Eight quantum particles joined as the complete multipartite graph K(1, 3, 4): bounds from springs

Eight distinguishable particles of mass 1, except that number 1 has mass 2, move in the three-dimensional continuum at zero total momentum. They are bonded along 12, 13, 14, 15, 16, 17, 18, 25, 26, 27, 28, 35, 36, 37, 38, 45, 46, 47, 48, and H = Σpᵢ²/2mᵢ + Σ_bonds v(r), with ħ = 1. Bound the ground-state energy E for v = −1/r and v = r.

Bounds are rounded outwards (lower ones down, upper ones up), and the constants in their formulas in the safe direction. Percentages come from the printed numbers.

If the kinetic energy is at least Σap², with each p conjugate to its bond, then E is at least the sum of the lowest levels e(a) of ap² + v. The naive split divides each particle's 1/2m equally among its bonds. Any springs kr²/2 on the bonds give a split that wastes nothing: if their ground state has ⟨r²⟩ = (3/2)D on a bond, then a = kD²/2 and p = Σₗ⟨rₗ·r⟩pₗ/⟨r²⟩ (optimized Hall–Post). In the tables D, a and e are rounded down in turn, and sums count each bond of a row. For k = 1 the normal modes' z = ω² solve (z − 4)³(2z − 9)(z − 5)²(z − 8) = 0, and are 4, 4, 4, 4.50, 5, 5, 8, so Σω = ΣD ≈ 15.42.
bonds | naive a | D | a
12, 13, 14 | 1/28 + 1/10 = 19/140 | 0.66853 | 0.22346
15, 16, 17, 18 | 1/28 + 1/8 = 9/56 | 0.71592 | 0.25627
25, 26, 27, 28, 35, 36, 37, 38, 45, 46, 47, 48 | 1/10 + 1/8 = 9/40 | 0.87938 | 0.38665

For v = −1/r, scaling gives e(a) = −0.25/a. The best springs obey k ∝ 1/D^(3/2), solved by iteration (0.07 s) and rounded.
bond | naive e | e at k = 1 | tuned k | D | a | e
12 (×3) | −1.843 | −1.119 | 1 | 0.7606 | 0.2892 | −0.865
15 (×4) | −1.556 | −0.976 | 0.88 | 0.8287 | 0.3021 | −0.828
25 (×12) | −1.112 | −0.647 | 0.58 | 1.0899 | 0.3444 | −0.726
Summing over bonds gives E ≥ −25.097 (naive), −15.025 (k = 1) and −14.619 (tuned k). Parabolas α + 0.459 kr²/2 that touch v lie above it, so envelope theory gives Σα + (3/2)Σω ≤ −19.485 + 19.178 × √0.459, and E ≤ −6.491. A Gaussian with variances sD has ⟨H⟩ ≤ 4.7944/s − 15.421/√s, so E ≤ −12.400 at s = 0.387. Write it as exp(−ρ²/4s). Any function of this hyperradius ρ sees at most −0.91322∇² − 68.108/ρ in 21 dimensions, the operator that reproduces those terms, so E ≤ −12.698.
Thus −14.619 ≤ E ≤ −12.698. Relative to the best upper bound, the three splits fall short by 98%, 18% and 15%, and the envelope misses by 49%. Tuning the springs closes 17% of the gap left at k = 1.

For v = r, scaling gives e(a) ≥ 2.3381 a^(1/3). The best springs obey k ∝ 1/√D, solved by iteration (0.08 s) and rounded.
bond | naive e | e at k = 1 | tuned k | D | a | e
12 (×3) | 1.201 | 1.41882 | 1 | 0.69382 | 0.24069 | 1.45439
15 (×4) | 1.271 | 1.48512 | 0.96 | 0.74652 | 0.26750 | 1.50650
25 (×12) | 1.422 | 1.70334 | 0.86 | 0.93544 | 0.37627 | 1.68796
Summing over bonds gives E ≥ 25.751 (naive), 30.63702 (k = 1) and 30.64469 (tuned k). Parabolas α + 0.976 kr²/2 that touch v lie above it, so envelope theory gives Σα + (3/2)Σω ≤ 10.820 + 21.903 × √0.976, and E ≤ 32.459. A Gaussian with variances sD has ⟨H⟩ ≤ 5.47573/s + 28.0236 √s, so E ≤ 30.733 at s = 0.535. Functions of its hyperradius see at most −1.04300∇² + 6.18846 ρ in 21 dimensions, so E ≤ 30.716.
Thus 30.64469 ≤ E ≤ 30.716. Relative to the best upper bound, the three splits fall short by 16%, 0.26% and 0.23%, and the envelope misses by 5.7%. Tuning the springs closes 10% of the gap left at k = 1.